Proving the ground-state spin of a seven-site piece of the triangular lattice as a hopping varies

The sites, with one orbital each, lie on a triangular grid:

   1   2
 3       4   5
   6   7

The seven nearest-neighbour bonds are 1–2, 4–5, 6–7, 1–3, 2–4, 3–6 and 4–7. The Hamiltonian is H = −t Σ hᵢⱼ + Σ εᵢnᵢ + U Σ nᵢ↑nᵢ↓, where hᵢⱼ = Σσ (c†ᵢσ cⱼσ + h.c.) hops along a bond. Here t = 1 and U = 8, so energies are in units of t. The site energy εᵢ is −1 on site 5, and 0 elsewhere.

Let H(λ) be this Hamiltonian with the hopping on 1–2 and 6–7 multiplied by λ. E(S) is the finite model's lowest energy with four electrons and total spin S. Which spin is lowest at each point of 0.6 ≤ λ ≤ 1.2?

Lower bounds are rounded down, intervals where the spin is proved are rounded inwards, and those that contain a crossing outwards. Percentages come from the printed intervals.

Values on a grid prove nothing in between, but each E is a minimum of functions linear in λ, and so is concave. It therefore lies above the chord through any two lower bounds, between their points, and below the straight line ⟨H(λ)⟩ of any one trial state, whose slope is that state's hopping energy on the scaled bonds per unit λ. The lower bounds below come from verified Cholesky factorizations (the numbers of multiplets are 196 for S = 0 and 210 for S = 1; 0.1 s in all), and the lines from the lowest state at each point, rounded upwards.

λ | E(0) ≥ | line above E(0) | E(1) ≥ | line above E(1) | other spins ≥
0.6 | −5.1270 | −4.5826 − 0.9071λ | −5.0447 | −4.2876 − 1.2616λ | −4.7011
0.84 | −5.3656 | −4.4635 − 1.0737λ | −5.3652 | −4.1787 − 1.4123λ | −5.0057
0.9 | −5.4311 | −4.4323 − 1.1096λ | −5.4512 | −4.1429 − 1.4535λ | −5.0849
1.2 | −5.8214 | −3.6006 − 1.8506λ | −5.9203 | −3.9088 − 1.6761λ | −5.4982

The lines above E(1) from λ = 0.9 and 1.2 meet at λ ≈ 1.05166, at a height of −5.6715. The nearest rival chord, under E(0), is at −5.6284 there and clears both ends too, so S = 1 on that whole interval. Between λ = 0.9 and 0.84, the chord under E(0) minus the line −4.1429 − 1.4535λ above E(1) goes from 0.01995 to −0.00176, which gives S = 1 from 0.9 down to 0.845. The points were chosen one at a time, each near the middle of a long stretch that was still open. Using every interval's chords and the lines from its two ends, they decide this much:

point added | proved | share of the range left open
0.6 and 1.2 | S = 0 on (0.6, 0.748); S = 1 on (1.01, 1.2) | 44%
0.9 | S = 0 on (0.6, 0.817); S = 1 on (0.855, 1.2) | 6.3%
0.84 | S = 0 on (0.6, 0.8405); S = 1 on (0.8418, 1.2) | 0.22%

The singlet and the triplet cross somewhere in 0.8405 ≤ λ ≤ 0.8418. At λ = 0.84 their lines' slopes are −1.0737 and −1.4123, so raising λ favours the triplet.